7 to 29 fermions held together by a Gaussian well

N identical fermions move in the three-dimensional continuum at zero total momentum, with H = Σpᵢ²/2m + Σv(rᵢⱼ) over all pairs and v(r) = −20 exp(−r²). Units are ħ = m = 1. They have three spin states. Bound the bottom E of the spectrum when these hold 3 + 2 + 2, 8 + 7 + 6 or 16 + 10 + 3 particles.

Bounds are rounded outwards (lower ones down, upper ones up), with each boson energy in the summary rounded up. Gaps come from the printed numbers.

Pairs. At zero total momentum H is the sum over pairs of ap² + v with a = 2/N (Hall–Post), so an even pair is above that operator's lowest even level, and an odd pair above its lowest odd one (0 if there is none). Even pairs outnumber odd ones by at most Σ(column − row) over the Young diagram whose columns are the spin populations.
Stars. H is also half the sum, over each choice of a central particle, of the others moving independently around it in ap² + v with a = 1/(N − 1) (Lévy-Leblond). They must fill its levels by Pauli's rule. Let Fₙ be the sum of the lowest n states; labels such as 1p count the levels within a partial wave. A spin state with n particles then contributes [(N − n)Fₙ + nFₙ₋₁]/2.
Upper bounds come from determinants of oscillator orbitals, the lowest being exp(−r²/2s), filled in the order x, y, z, xx, xy, xz, yy, …. With Q quanta, their internal kinetic energy is (Q + (3/2)(N − 1))/2s, and their potential energy is a sum of Talmi integrals Iₖ, the means of v in the densities r²ᵏ exp(−r²/2s). As v is concave in r², any tangent α + λr² lies above it, and that solvable problem bounds E from the same side (envelope theory).

N = 3 + 2 + 2. At a = 2/7 the even and odd levels are at least −13.38 and −9.37. The diagram gives 1, so at least 10 of the 21 pairs are odd, and E ≥ 11 × (−13.38) + 10 × (−9.37) ≥ −240.9. At a = 1/6 the lowest states are at or above −14.85 (1s) and −11.63 (1p ×3), so E ≥ 2 F₃ + 6.5 F₂ + 2 F₁ = 2 × (−38.11) + 6.5 × (−26.48) + 2 × (−14.85) ≥ −278.1. The determinant has Q = 4 and ⟨H⟩ = 6.5/s + (39/4)I₀ + (17/2)I₁ + (11/4)I₂. At s = 0.0757, I₀, I₁, … ≈ −16.19, −14.06, −12.21, so ⟨H⟩ ≈ 85.9 − 310.9 and E ≤ −225.0. The tangent at r = 0.549 has α ≈ −19.255 and λ ≈ 14.796, so E ≤ 21α + 13√(14λ) ≤ −217.2.

N = 8 + 7 + 6. At a = 2/21 the even and odd levels are at least −16.05 and −13.53. The diagram gives −45, so on average at least 127.5 of the 210 pairs are odd, and E ≥ 82.5 × (−16.05) + 127.5 × (−13.53) ≥ −3050. At a = 1/20 the lowest states are at or above −17.10 (1s), −15.23 (1p ×3), −13.49 (2s) and −13.41 (1d ×5), so E ≥ 6.5 F₈ + 11 F₇ + 11 F₆ + 3 F₅ = 6.5 × (−116.51) + 11 × (−103.10) + 11 × (−89.69) + 3 × (−76.28) ≥ −3107. The determinant has Q = 27 and ⟨H⟩ = 28.5/s + (3323/64)I₀ + (1581/16)I₁ + (225/32)I₂ + (613/16)I₃ + (891/64)I₄. At s = 0.0409, I₀, I₁, … ≈ −17.77, −16.43, −15.19, −14.04, −12.98, so ⟨H⟩ ≈ 697 − 3372 and E ≤ −2675. The tangent at r = 0.469 has α ≈ −19.582 and λ ≈ 16.051, so E ≤ 210α + 57√(42λ) ≤ −2632.

N = 16 + 10 + 3. At a = 2/29 the even and odd levels are at least −16.61 and −14.44. The diagram gives −152, so at least 279 of the 406 pairs are odd, and E ≥ 127 × (−16.61) + 279 × (−14.44) ≥ −6139. At a = 1/28 the lowest states are at or above −17.54 (1s), −15.94 (1p ×3), −14.43 (2s), −14.38 (1d ×5), −12.95 (2p ×3) and −12.86 (1f ×7), so E ≥ 6.5 F₁₆ + 8 F₁₅ + 9.5 F₁₀ + 5 F₉ + 13 F₃ + 1.5 F₂ = 6.5 × (−229.12) + 8 × (−216.26) + 9.5 × (−151.69) + 5 × (−137.31) + 13 × (−49.42) + 1.5 × (−33.48) ≥ −6040. The determinant has Q = 50 and ⟨H⟩ = 46/s + (8727/128)I₀ + (26785/128)I₁ − (4837/64)I₂ + (13601/64)I₃ − (9117/128)I₄ + (8045/128)I₅. At s = 0.0346, I₀, I₁, … ≈ −18.0901, −16.9193, −15.8243, −14.8001, −13.8422, −12.9463, so ⟨H⟩ ≈ 1329.5 − 6550.9 and E ≤ −5221. The tangent at r = 0.463 has α ≈ −19.601 and λ ≈ 16.141, so E ≤ 406α + 92√(58λ) ≤ −5143.

Summary. The first bound puts every pair in the even level. The gap is between the best lower bound and the upper one, relative to the size of the lower bound.
N | no Pauli rule | parity | stars | upper bound | gap
3 + 2 + 2 | −281.0 | −240.9 | −278.1 | −225.0 | 6.6% (parity)
8 + 7 + 6 | −3371 | −3050 | −3107 | −2675 | 12% (parity)
16 + 10 + 3 | −6744 | −6139 | −6040 | −5221 | 14% (stars)
Subtracting the energy of a Gaussian state of as many bosons proves that antisymmetry costs at least −240.9 + 280.7 = 39.8 for N = 7, −3050 + 3368 = 318 for N = 21 and −6040 + 6742 = 702 for N = 29.